Ground-state phase diagram of the 4-state Potts model on the honeycomb lattice

The infinite honeycomb lattice consists of the integer points (x, y) with x − y not divisible by 3, with metric R² = x² + xy + y². Each site has one of 4 colours s, and H = Σ J δ(sᵢ, sⱼ), counting each pair once, with couplings labelled by symmetry class.

class | R² | example | pairs per site
1 | 1 | (1,0) to (0,1) | 3/2
2 | 3 | (2,0) to (0,1) | 3
5 | 9 | (−2,0) to (1,0) | 3

Bound the ground-state energy per site, E₀, for all real J₁, J₂ and J₅.

With spatial averages P = ⟨δ(sᵢ, sⱼ)⟩, the energy per site is E = (3/2)J₁P₁ + 3J₂P₂ + 3J₅P₅. An inequality that holds in every state of a small cluster can be averaged over all the cluster's symmetry images. That makes it a linear constraint on these moments in any configuration, periodic or not. Below, a, b, c, … are the values on a cluster's sites, in order, and brackets give the classes of their pairs.

On the triangle a (1,0), b (2,0), c (0,1) [ab, ac in class 1; bc in 2], weights −1, 1, 1 give ⟨Σ N²⟩ = 3 − 4P₁ + 2P₂ ≥ 1, or L₁ = 1 − 2P₁ + P₂ ≥ 0. Here N is the total weight of the sites of one colour, and 4 integers with a given sum have the least Σ N² when as equal as possible.
On the triangle a (−1,0), b (2,0), c (0,1) [ac, bc in 2; ab in 5], weights 1, 1, −1 give ⟨Σ N²⟩ = 3 − 4P₂ + 2P₅ ≥ 1, or L₂ = 1 − 2P₂ + P₅ ≥ 0.
On the centred triangle a (1,−1), b (1,0), c (2,0), d (0,1) [ab, bc, bd in 1; ac, ad, cd in 2], weights 1, −1, 1, 1 give ⟨Σ N²⟩ = 4 − 6P₁ + 6P₂ ≥ 1+1, or L₃ = 1 − 3P₁ + 3P₂ ≥ 0.
On the centred triangle a (−1,0), b (2,0), c (0,1), d (−1,3) [ac, bc, cd in 2; ab, ad, bd in 5], weights 1, 1, −1, 1 give ⟨Σ N²⟩ = 4 − 6P₂ + 6P₅ ≥ 1+1, or L₄ = 1 − 3P₂ + 3P₅ ≥ 0.
On (−1,0), (1,0), (2,0) [bc in 1; ab in a further class 3, with R² = 4; ac in 5], weights −1, 1, 1 give ⟨Σ N²⟩ = 3 + 2P₁ − 2P₅ − 2P₃ ≥ 1, or 1 + P₁ − P₅ − P₃ ≥ 0. On the regular hexagon a (1,0), b (2,0), c (0,1), d (2,1), e (0,2), f (1,2) [ab, ac, bd, ce, df, ef in 1; ad, ae, bc, bf, cf, de in 2; af, be, cd in 3], unit weights give ⟨Σ N²⟩ = 6 + 12P₁ + 12P₂ + 6P₃ ≥ 4+4+1+1, or −2 + 6P₁ + 6P₂ + 3P₃ ≥ 0. Adding these two with weights 3 and 1 cancels P₃ and leaves L₅ = 1 + 9P₁ + 6P₂ − 3P₅ ≥ 0.
On (−1,0), (1,0), (2,0) [bc in 1; ab in 3; ac in 5], weights 1, 1, −1 give ⟨Σ N²⟩ = 3 − 2P₁ − 2P₅ + 2P₃ ≥ 1, or 1 − P₁ − P₅ + P₃ ≥ 0. On a (2,−2), b (1,−1), c (−2,0), d (1,0), e (0,1), f (0,2) [ab, bd, de, ef in 1; ad, be, df in 2; ae, bc, bf, ce in a further class 4, with R² = 7; cd in 5; ac, af, cf in a further class 6, with R² = 12], weights 1, −1, −1, 2, −1, 1 give ⟨Σ N²⟩ = 9 − 12P₁ + 10P₂ − 4P₅ − 2P₆ ≥ 1, or 4 − 6P₁ + 5P₂ − 2P₅ − P₆ ≥ 0. On a (2,−2), b (1,−1), c (−1,0), d (1,0), e (2,0), f (0,1), g (0,2) [ab, bd, de, df, fg in 1; ad, bc, be, bf, cf, dg, ef in 2; ae, cd, eg in 3; ac, af, bg, cg in 4; ce in 5; ag in 6], weights 1, −1, 1, 2, −2, −1, 1 give ⟨Σ N²⟩ = 13 − 20P₁ + 14P₂ − 4P₅ − 4P₃ + 2P₆ ≥ 1, or 6 − 10P₁ + 7P₂ − 2P₅ − 2P₃ + P₆ ≥ 0. Adding these three with weights 2, 1 and 1 cancels P₃ and P₆ and leaves 12 − 18P₁ + 12P₂ − 6P₅ ≥ 0, or L₆ = 2 − 3P₁ + 2P₂ − P₅ ≥ 0.

These, with the obvious P₁ ≥ 0, P₂ ≥ 0, P₅ ≥ 0 and 1 − P₅ ≥ 0, enclose a polytope with 13 vertices. As E is linear, its least value at a vertex bounds E₀ from below.

vertex | k with Lₖ = 0 | P₁ | P₂ | P₅ | E
I | 1, 2, 6 | 1 | 1 | 1 | (3J₁ + 6J₂ + 6J₅)/2
II | 2 | 0 | 1 | 1 | 3J₂ + 3J₅
III | 1, 3, 4 | 2/3 | 1/3 | 0 | J₁ + J₂
IV | 3, 6 | 1/3 | 0 | 1 | (J₁ + 6J₅)/2
V | 5 | 2/9 | 0 | 1 | (J₁ + 9J₅)/3
VI | 5 | 0 | 1/3 | 1 | J₂ + 3J₅
VII | 4 | 0 | 1/3 | 0 | J₂
VIII | 1, 2, 4 | 5/6 | 2/3 | 1/3 | (5J₁ + 8J₂ + 4J₅)/4
IX | 1, 3, 6 | 2/3 | 1/3 | 2/3 | J₁ + J₂ + 2J₅
X | 3 | 1/3 | 0 | 0 | J₁/2
XI | 2, 4 | 0 | 2/3 | 1/3 | 2J₂ + J₅
XII | 5 | 0 | 0 | 1/3 | J₅
XIII | – | 0 | 0 | 0 | 0

Periodic structures realize these:
I: colour 1 everywhere.
II: colour 1 where x − y ≡ 1 mod 3; otherwise colour 2 (2-site cell).
III: colour 1 where x − y ≡ 1, 2 mod 9; colour 2 for 7, 8; otherwise colour 3 (6-site cell).
IV: colour 1 where y ≡ 0 mod 3; colour 2 for 1; otherwise colour 3 (6-site √3×√3 cell).
V: colour 1 at (0,2); colour 2 at (0,1); colour 3 at (1,0), (1,2); otherwise colour 4, with periods (3,0), (0,3) (6-site √3×√3 cell).
VI: colour 1 at (0,1); colour 2 at (1,0); colour 3 at (2,1), (0,2); otherwise colour 4, with periods (3,0), (0,3) (6-site √3×√3 cell).
VII: colour 1 where x − y ≡ 2 mod 9; colour 2 for 7; colour 3 for 1, 5; otherwise colour 4 (6-site cell).
VIII: colour 1 where x − y ≡ 1, 2, 4, 5 mod 12; otherwise colour 2 (8-site cell).
IX: colour 1 where y ≡ 0, 1 mod 4; otherwise colour 2 (8-site cell).
X: colour 1 at (0,1), (1,3); colour 2 at (0,2), (1,2); colour 3 at (2,0), (2,1); otherwise colour 4, with periods (2,2), (−2,4) (8-site 2×2 cell).
XI: colour 1 where x − y ≡ 2, 5 mod 12; colour 2 for 8, 11; colour 3 for 4, 7; otherwise colour 4 (8-site cell).
XII: colour 1 where 4x − y ≡ 1, 11 mod 12; colour 2 for 5, 7; colour 3 for 2, 4; otherwise colour 4 (8-site cell).
XIII: colour 1 at (0,1), (2,1); colour 2 at (3,1), (1,3); colour 3 at (2,0), (0,2); otherwise colour 4, with periods (2,2), (−2,4) (8-site 2×2 cell).

As all 13 are realized, the bound is always exact. A realized vertex is a ground state wherever no adjacent vertex (in brackets) is lower, for example:
VII: J₁ ≥ 0 (III), J₂ + J₅ ≥ 0 (XI), J₂ ≤ 0 (XIII).
VIII: J₁ + 4J₂ + 8J₅ ≥ 0 (I), J₁ + 4J₂ + 4J₅ ≤ 0 (III), J₁ ≤ 0 (XI).
IX: J₁ + 4J₂ + 2J₅ ≥ 0 (I), J₅ ≤ 0 (III), 2J₅ ≥ J₁ + 2J₂ (IV).
X: J₁ + 2J₂ ≥ 0 (III), J₅ ≥ 0 (IV), J₁ ≤ 0 (XIII).
XI: J₂ + 2J₅ ≥ 0 (II), J₂ + J₅ ≤ 0 (VII), J₁ ≥ 0 (VIII).
XII: J₁ + 6J₅ ≥ 0 (V), J₂ + 2J₅ ≥ 0 (VI), J₅ ≤ 0 (XIII).
XIII: J₂ ≥ 0 (VII), J₁ ≥ 0 (X), J₅ ≥ 0 (XII).

The last table starts from the box in which each moment has its own range, and admits the Lₖ by cluster size. It counts the region's vertices and those that a structure realizes. The searches whose results were kept took 0.2 s.

inequalities | vertices | realized | relative volume
none | 8 | 3 | 2.18
up to 3 sites | 8 | 3 | 1.14
up to 4 sites | 11 | 9 | 1.03
up to 6 sites | 13 | 12 | 1.01
up to 7 sites | 13 | 13 | 1.00